A spin-8 Bose gas with collision energies 4, 7, 0, 7, 7, 5, 8, 0, 7: bounds for all particle numbers

N bosons of spin f = 8 share one spatial mode, so each has 17 states. With n_F the number of pairs of total spin F = 0, 2, 4, 6, 8, 10, 12, 14, 16,
H = 4 n₀ + 7 n₂ + 7 n₆ + 7 n₈ + 5 n₁₀ + 8 n₁₂ + 7 n₁₆.
Bound the ground-state energy E_N for every N, and the energy per pair e = lim 2E_N/N².

Bounds are rounded outwards (lower ones down, upper ones up), and the certificate's constant and x_F terms down. Gaps and percentages come from the printed numbers, and pair fractions are rounded to sum to 1.

The energy per pair is linear in the fractions x_F of pairs with each F, and any condensate bounds it from above. In one Zeeman state the x_F are squared Clebsch–Gordan coefficients, and the energies are about 7 for |8⟩, 3.613 for |7⟩, 5.592 for |6⟩, 5.259 for |5⟩, 5.661 for |4⟩, 5.802 for |3⟩, 4.826 for |2⟩, 5.314 for |1⟩ and 5.209 for |0⟩. The lowest has x = (0, 0, 0, 0, 0, 0, 0, 15/31, 16/31). Among all superpositions of two Zeeman states, the following have the two lowest interior minima. The state √p |7⟩ + √(1 − p) |2⟩ has at most (112/31) p² + 4.8262 (1 − p)² + 5.4262 p(1 − p), which is at most 3.345 at p = 0.701. The state √p |7⟩ + √(1 − p) |1⟩ has at most (112/31) p² + 5.3139 (1 − p)² + 6.5867 p(1 − p), which is at most 3.570 at p = 0.863. Varying all 17 amplitudes gives e ≤ 3.213, with x ≈ (0, <10⁻⁵, 0.06602, 0.00120, 0.03458, 0.24875, 0.01173, 0.40567, 0.23205).

For k = 1, …, 16, the rank-k multipole's square, N + 2 Σ R_k(F) n_F with the 6j symbol R_k(F) = 17{8 8 F; 8 8 k}, isn't negative. So G_k = Σ R_k(F) x_F ≥ −1/(N − 1), which tends to 0. Minimizing over the x_F under such conditions bounds e from below. Start from e ≥ 0 at x₄ = 1, and each time impose the violated one that gains most. Only the closest runners-up are named, and bounds come from the unrounded minima.
1. G₃ = (−1596 x₀ − 1211 x₂ − 469 x₄ + 301 x₆ + 714 x₈ + 505 x₁₀ − 231 x₁₂ − 735 x₁₄ + 784 x₁₆)/1596 is −0.294 there. Imposing G₃ ≥ 0 gives e ≥ 2.407, at x₄ = 505/974 and x₁₀ = 469/974. In its place, G₄ (which was −0.024) would give 0.095, G₁ (which was −0.86) would give no gain and G₆ (which was −0.42) would give no gain.
2. G₆ = (136344 x₀ + 33787 x₂ − 57638 x₄ − 14231 x₆ + 48156 x₈ − 12701 x₁₀ − 29146 x₁₂ + 47489 x₁₄ + 10816 x₁₆)/136344 is −0.264 there. Imposing G₆ ≥ 0 gives e ≥ 2.826, at x₄ ≈ 0.128, x₁₀ ≈ 0.565 and x₁₄ ≈ 0.307. In its place, G₁₄ (which was −0.12) would give 2.821, G₁ (which was −0.56) would give 2.801 and G₈ (which was −0.12) would give 2.651.
3. G₅ = (−65208 x₀ − 28457 x₂ + 18326 x₄ + 24409 x₆ − 8844 x₈ − 21593 x₁₀ + 14586 x₁₂ + 5577 x₁₄ + 10816 x₁₆)/65208 is −0.125 there. Imposing G₅ ≥ 0 gives e ≥ 2.904, at x₄ ≈ 0.1993, x₁₀ ≈ 0.3329, x₁₄ ≈ 0.2906 and x₁₆ ≈ 0.1772. In its place, G₂ (which was −0.22) would give 2.889.
4. G₁₄ ≈ x₀ − 0.182 x₂ − 0.2851 x₄ + 0.3483 x₆ + 0.2886 x₈ + 0.0667 x₁₀ + 0.0055 x₁₂ + 0.0001 x₁₄ + 5×10⁻⁷ x₁₆ is −0.0346 there. Imposing G₁₄ ≥ 0 gives e ≥ 2.928, at x₄ ≈ 0.3190, x₈ ≈ 0.2656, x₁₀ ≈ 0.2139 and x₁₄ ≈ 0.2015. In its place, G₉ (which was −0.047) would give 2.908.
5. G₄ = (8892 x₀ + 5421 x₂ − 217 x₄ − 3759 x₆ − 2466 x₈ + 1885 x₁₀ + 3081 x₁₂ − 2535 x₁₄ + 2704 x₁₆)/8892 is −0.0935 there. Imposing G₄ ≥ 0 gives e ≥ 3.079, at x₄ ≈ 0.1013, x₈ ≈ 0.0368, x₁₀ ≈ 0.2734, x₁₄ ≈ 0.3806 and x₁₆ ≈ 0.2079. In its place, G₁₁ (which was −0.15) would give 3.039.
6. G₉ = (−17480 x₀ + 5175 x₂ + 690 x₄ − 3915 x₆ + 5084 x₈ − 5309 x₁₀ + 5110 x₁₂ + 2761 x₁₄ + 64 x₁₆)/17480 is −0.0075 there. Imposing G₉ ≥ 0 gives e ≥ 3.104, at x₄ ≈ 0.093, x₈ ≈ 0.034, x₁₀ ≈ 0.251, x₁₄ ≈ 0.392 and x₁₆ ≈ 0.230.
All 16 now hold. As Σ x_F = 1,
4 x₀ + 7 x₂ + 7 x₆ + 7 x₈ + 5 x₁₀ + 8 x₁₂ + 7 x₁₆ ≥ 3.1045 + 5.471 G₃ + 5.384 G₁₄ + 3.931 G₄ + 3.385 G₉ + 0.4365 x₀ + 5.628 x₂ + 3.4083 x₆ + 3.306 x₁₂,
so for every N, 3.1045 N(N − 1) − 18.171 N ≤ 2E_N ≤ 3.213 N(N − 1). This certificate is rounded.

Unrounded, the best condensate has, for k ≤ 8, G₁ ≈ 0.26, G₂ ≈ 0.014, G₃ ≈ 0.00047, G₄ ≈ 5.8×10⁻⁶, G₅ ≈ 0.0077, G₆ ≈ 0.12, G₇ ≈ 0.26, G₈ ≈ 0.11. With its energy rounded up to 3.213, the excess of 0.1085 over 3.1045 comes from the certificate's terms (multiplier times value in the unrounded state), led by 5.384·0.00829 for G₁₄ (41%), 3.306·0.0117 for x₁₂ (36%), 3.385·0.00520 for G₉ (16%), 3.4083·0.00120 for x₆ (4%) and 5.471·0.000475 for G₃ (2%). The other 1% is rounding.

Any q of the bosons have at least the q-particle ground energy, so that energy per pair also bounds e. It can be taken for the plain H, or after subtracting the best multiples of the G_k.
q | levels | e ≥, plain | e ≥, with G_k | gap | time
2 | 9 | 0.000 | 3.104 | 5.7% | 2 ms
3 | 41 | 1.330 | 3.104 | 5.7% | 0.3 s
4 | 177 | 2.113 | 3.110 | 5.4% | 1 s
Gaps are shares of 785/153 − 3.213, the gain over the mean pair energy. So 3.110 ≤ e ≤ 3.213, with the lower bound from the row q = 4, whose own certificate isn't printed. With the energy capped at that upper bound, the linear program proves that the optimal condensate has x₀ ≤ 0.012 and a spin per boson, √(72 G₁), of 1.68 to 5.56.

At finite N, the bounds on E_N are:
N | ≥ (same certificate) | ≥ (linear program at this N) | ≤ (diagonalization) | ≤ (condensate)
4 | −17.8 | 1.1 | 12.7 | 19.3
5 | −14.4 | 8.4 | 25.1 | 32.2
6 | −8.0 | 18.5 | 40.1 | 48.2
8 | 14.2 | 47.6 | 80.2 | 90.0